Sturmian bounds for H₆⁵⁺ as a piece of the simple cubic lattice

Nuclei 1–6, each of charge 1, are fixed at (0,0,0), (0,0,1), (0,1,1), (1,0,1), (1,1,1) and (1,1,2), in units of 3. An electron in ℝ³, at distances r₁, …, r₆ from them, has H = −½Δ − 1/r₁ − … − 1/r₆ in atomic units. We enclose its ground energy E.

Bounds are rounded outwards (lower ones down, upper ones up), and the ratios Mv/v up for E's lower bound and down for its upper one. Gaps and percentages of −E come from the printed bounds.

The point group C₂h makes the sites within {1,6}, {2,5} and {3,4} equivalent. The table gives the distances Rᵢⱼ, the potential of the other charges Zⱼ, and ⟨H⟩ (rounded up) in each nucleus's own 1s orbital. Distances, overlaps and matrices are shown rounded, but used unrounded.
site | to 1 | to 2 | to 3 | to 4 | to 5 | to 6 | Σ Zⱼ/Rᵢⱼ | 1s energy
1 | 0 | 3 | 4.24 | 4.24 | 5.20 | 7.35 | 1.13 | −1.62
2 | 3 | 0 | 3 | 3 | 4.24 | 5.20 | 1.43 | −1.91
3 | 4.24 | 3 | 0 | 4.24 | 3 | 4.24 | 1.37 | −1.86
Site 2 gives E ≤ −1.91, and merging all 6 units of charge gives E ≥ −18.

In the inner product of −½Δ + k²/2, k/rᵢ = Σₙ Pᵢₙ/n, where Pᵢₙ projects on the n² Sturmians of shell n about site i (hydrogen orbitals, all with exponent k). So H ≥ −k²/2 exactly when K = Σ ZᵢPᵢₙ/n is at most k (Birman–Schwinger). Past shell N, replacing 1/n by 1/(N+1) raises K and gives a lower bound on E, while replacing it by 0 gives an upper bound. As Σₙ Pᵢₙ = 1, either leaves a finite matrix.

For N = 1, K ≤ 3 + ½Σ ZᵢPᵢ₁, and that sum's nonzero eigenvalues are those of Mᵢⱼ = S(Rᵢⱼ)Zⱼ, with the overlap S(R) = (1+kR)e^(−kR). For a positive v, the top one lies between the least and greatest (Mv)ᵢ/vᵢ (Collatz–Wielandt). At k = 3.55, S(3) = 0.00028 and the rest are under 0.0005. With v = 1 the greatest ratio is 1.001. So K ≤ 3 + 1.001/2 ≤ 3.55, and E ≥ −6.30125.
For the upper bound, K ≥ Σ ZᵢPᵢ₁. At k = 1.27, S(3) = 0.107, S(4.24) = 0.029, S(5.20) = 0.010 and S(7.35) = 0.00091. Here are M, with its columns summed over equivalent sites, and a v:
M | 1,6 | 2,5 | 3,4 | v | Mv/v
1 | 1.001 | 0.117 | 0.058 | 1 | 1.351
2 | 0.117 | 1.029 | 0.213 | 2 | 1.300
3 | 0.058 | 0.213 | 1.029 | 2 | 1.271
So K reaches 1.271 ≥ 1.27, and E ≤ −0.80645.

More shells, with k tuned, give these bounds in interval arithmetic. Only functions invariant under C₂h are needed, as the ground state is positive.
N | functions | tail 6/(N+1) | lower | upper | gap/(−E) | time
1 | 3 | 3 | −6.13 | −0.82 | 250% | 20 ms
2 | 11 | 2 | −3.57 | −1.15 | 114% | 30 ms
3 | 28 | 3/2 | −2.61 | −1.53 | 51% | 20 ms
4 | 56 | 6/5 | −2.28 | −1.82 | 22% | 20 ms
6 | 159 | 6/7 | −2.155 | −2.073 | 3.9% | 40 ms
8 | 344 | 2/3 | −2.136 | −2.106 | 1.4% | 90 ms
12 | 1056 | 6/13 | −2.1280 | −2.1197 | 0.39% | 1.1 s
15 | 1984 | 3/8 | −2.1265 | −2.1221 | 0.21% | 4.3 s
From N = 8 to 15 the gap falls like N^−3.1. The upper bound passes site 2's −1.91 by N = 6. An uncertified Ritz calculation in 294 Gaussians gives −2.1248.

A cut only misprices the weight beyond it. Here, uncertified, are the N = 15 trial state's weights ⟨Pᵢₙ⟩ in percent, the Gaussians' ⟨1/rᵢ⟩ = −∂E/∂Zᵢ, and the same derivative of the N = 2 lower bound.
site | n=1 | 2 | 3 | 4 | 5 | 6 | 7 | n>7 | ⟨1/rᵢ⟩ | at N=2
1 | 1.0 | 3.2 | 10.9 | 23.9 | 28.1 | 17.3 | 7.2 | 8.4 | 0.275 | 0.972
2 | 15.9 | 18.5 | 22.1 | 21.5 | 12.8 | 4.0 | 1.6 | 3.6 | 0.511 | 1.32
3 | 12.2 | 17.0 | 24.7 | 25.4 | 13.3 | 2.7 | 1.2 | 3.5 | 0.475 | 1.23
So ⟨−½Δ⟩ ≈ −2.125 + 2×0.275 + 2×0.511 + 2×0.475 ≈ 0.40. Cutting only some sites from 8 shells to 2 drops the lower bound from −2.136 to −2.525 for {1,6} (18% of −E), −2.348 for {3,4} (10%) and −2.327 for {2,5} (9.0%).

Changing the charge of {3,4}, at N = 8:
charge | E
0.25 | [−1.529, −1.498]
0.5 | [−1.714, −1.685]
0.75 | [−1.913, −1.886]
1 | [−2.136, −2.106]
1.25 | [−2.408, −2.355]
1.5 | [−2.78, −2.64]
E is concave in it, with slope −2⟨1/r₃⟩. So the chords from 1 to 0.5 and 1.25 prove 0.39 ≤ ⟨1/r₃⟩ ≤ 0.604.